Consistent marginals for the spin-½ XXZ bond-alternating chain with a field along x

Each cell n ∈ ℤ has spins aₙ and bₙ of length ½ (ħ = 1), and

H = Σₙ [aˣₙbˣₙ + aʸₙbʸₙ + 0.5 (aᶻₙbᶻₙ + bˣₙaˣₙ₊₁ + bʸₙaʸₙ₊₁) + 0.25 bᶻₙaᶻₙ₊₁ − 1.5 (aˣₙ + bˣₙ)].

Bound the ground-state energy per cell, e, by requiring a cluster's density matrix to look translation invariant.

Gaps and percentages come from the printed, rounded numbers, unless stated otherwise.

On the consecutive sites a₁, b₁, a₂, b₂ (written a₁…b₂), sharing each term equally among its copies gives

K = (1/2) (aˣ₁bˣ₁ + aʸ₁bʸ₁ + aˣ₂bˣ₂ + aʸ₂bʸ₂ + bˣ₁aˣ₂ + bʸ₁aʸ₂) + (1/4) (aᶻ₁bᶻ₁ + aᶻ₂bᶻ₂ + bᶻ₁aᶻ₂) − (3/4) (aˣ₁ + aˣ₂ + bˣ₁ + bˣ₂),

whose translates add up to H. The lowest of the 16 levels of K is −1.13654. So e ≥ −1.13654 (bounds are verified and rounded outwards). Averaged over translations, the true state has the same reduced density matrix (marginal) on a₁b₁ and a₂b₂, and minimizing ⟨K⟩ under that condition raises the bound to −1.13465. To see what matters, each row below requires one more operator to have the same mean on all its copies in the cluster. Each was picked for its gain and simplicity, from up to 13 tried at that step.

operator | copies' means in the previous optimal density matrix | e ≥ | part of the full gain so far
aˣₙ | 0.496, 0.490 | −1.13581 | 39%
bˣₙ | 0.491, 0.497 | −1.13465 | 100%

The multipliers of these conditions add terms that cancel between translates. Rounded, they give the certificate

K′ = 0.5 (aˣ₁bˣ₁ + aʸ₁bʸ₁) + 0.5 (aˣ₂bˣ₂ + aʸ₂bʸ₂) + 0.25 aᶻ₁bᶻ₁ + 0.25 aᶻ₂bᶻ₂ + 0.5 (bˣ₁aˣ₂ + bʸ₁aʸ₂) + 0.25 bᶻ₁aᶻ₂ − 0.4 aˣ₁ − 1.1 aˣ₂ − 1.1 bˣ₁ − 0.4 bˣ₂.

The lowest of the 16 levels of K′ is −1.134644. So e ≥ −1.13465.

On a₁…a₃, equal shares give −1.13805, and equal marginals on a₁b₁a₂ and a₂b₂a₃ give −1.13426.

operator | copies' means in the previous optimal density matrix | e ≥ | part of the full gain so far | lost if only this row is dropped (from unrounded values)
aˣₙ | 0.44, −0.16, 0.49 | −1.13457 | 92% | 41%
bᶻₙaᶻₙ₊₁ | 0.016, 0.026 | −1.13438 | 97% | 6%
aˣₙbˣₙ + aʸₙbʸₙ | 0.217, 0.222 | −1.13427 | 99.7% | 3%

Rounded, the multipliers of these conditions give

K″ = 0.5 (aˣ₁bˣ₁ + aʸ₁bʸ₁) + 0.5 (aˣ₂bˣ₂ + aʸ₂bʸ₂) + 0.25 aᶻ₁bᶻ₁ + 0.25 aᶻ₂bᶻ₂ + 0.25 (bˣ₁aˣ₂ + bʸ₁aʸ₂) + 0.25 (bˣ₂aˣ₃ + bʸ₂aʸ₃) + 0.1 bᶻ₁aᶻ₂ + 0.15 bᶻ₂aᶻ₃ − 0.4 aˣ₁ − 0.9 aˣ₂ − 0.2 aˣ₃ − 0.75 bˣ₁ − 0.75 bˣ₂.

The lowest of the 32 levels of K″ is −1.134462. So e ≥ −1.13447. The last row's −1.13427 uses the multipliers before rounding, and the full −1.13426 uses all the conditions, in separate certificates.

Matrix-product states of bond dimension χ give e ≤ −1.133965 (χ = 2) and −1.133967 (χ = 4 to 32). The best product state found has −1.125000, so the correlation energy is about 0.008967. The table's three lower bounds impose no condition, equal means for the terms of H, and equal marginals. The gap from the third to −1.133967 is given relative to the correlation energy.

best cluster tried of each length | states | no condition | terms of H | marginals | gap | time
a₁b₁a₂ | 8 | −1.1360 | −1.1355 | −1.1355 | 17% | 0.3 s
a₁…b₂ | 16 | −1.13654 | −1.13465 | −1.13465 | 7.6% | 0.01 s
a₁…a₃ | 32 | −1.13805 | −1.13426 | −1.13426 | 3.3% | 0.02 s
a₁…b₃ | 64 | −1.1356 | −1.13411 | −1.13411 | 1.6% | 0.04 s
a₁…a₄ | 128 | −1.1359 | −1.134027 | −1.134023 | 0.62% | 0.3 s
a₁…b₄ | 256 | −1.1351 | −1.133996 | −1.133996 | 0.32% | 3 s

Hence −1.133996 ≤ e ≤ −1.133967. The lower bound comes from the marginals on a₁…b₄, by a separate certificate that is not printed.

uncertified mean | optimum on 4 spins | on 8 | trial state
aˣₙbˣₙ + aʸₙbʸₙ | 0.218 | 0.220 | 0.221
aᶻₙbᶻₙ | 0.026 | 0.025 | 0.025
bˣₙaˣₙ₊₁ + bʸₙaʸₙ₊₁ | 0.222 | 0.226 | 0.226
bᶻₙaᶻₙ₊₁ | 0.020 | 0.018 | 0.018
aˣₙ | 0.494 | 0.495 | 0.495
bˣₙ | 0.494 | 0.495 | 0.495

The optimum has entropy under 0.01 bits on a₁…b₂ but 0.06 on a₁b₁, a drop that no translation-invariant state can have. On a₁…b₄ the drop is 0.048 bits.

With coefficient g on O = aˣₙ + bˣₙ, equal marginals within a₁…a₄ and freshly optimized trial states with χ ≤ 16 give:

g | e ≥ | e ≤ | product state | gap | ⟨O⟩ at the optimum | in the trial state
−0.375 | −0.6523 | −0.6509 | −0.4219 | 0.61% | 0.004 | 0.003
−0.75 | −0.6888 | −0.6798 | −0.5625 | 7.7% | 0.248 | 0.234
−1.5 | −1.134023 | −1.133967 | −1.125000 | 0.62% | 0.989 | 0.990
−2.25 | −1.880126 | −1.880125 | −1.875000 | 0.020% | 0.997 | 0.997
−3 | −2.628656 | −2.628655 | −2.625000 | 0.027% | 0.999 | 0.999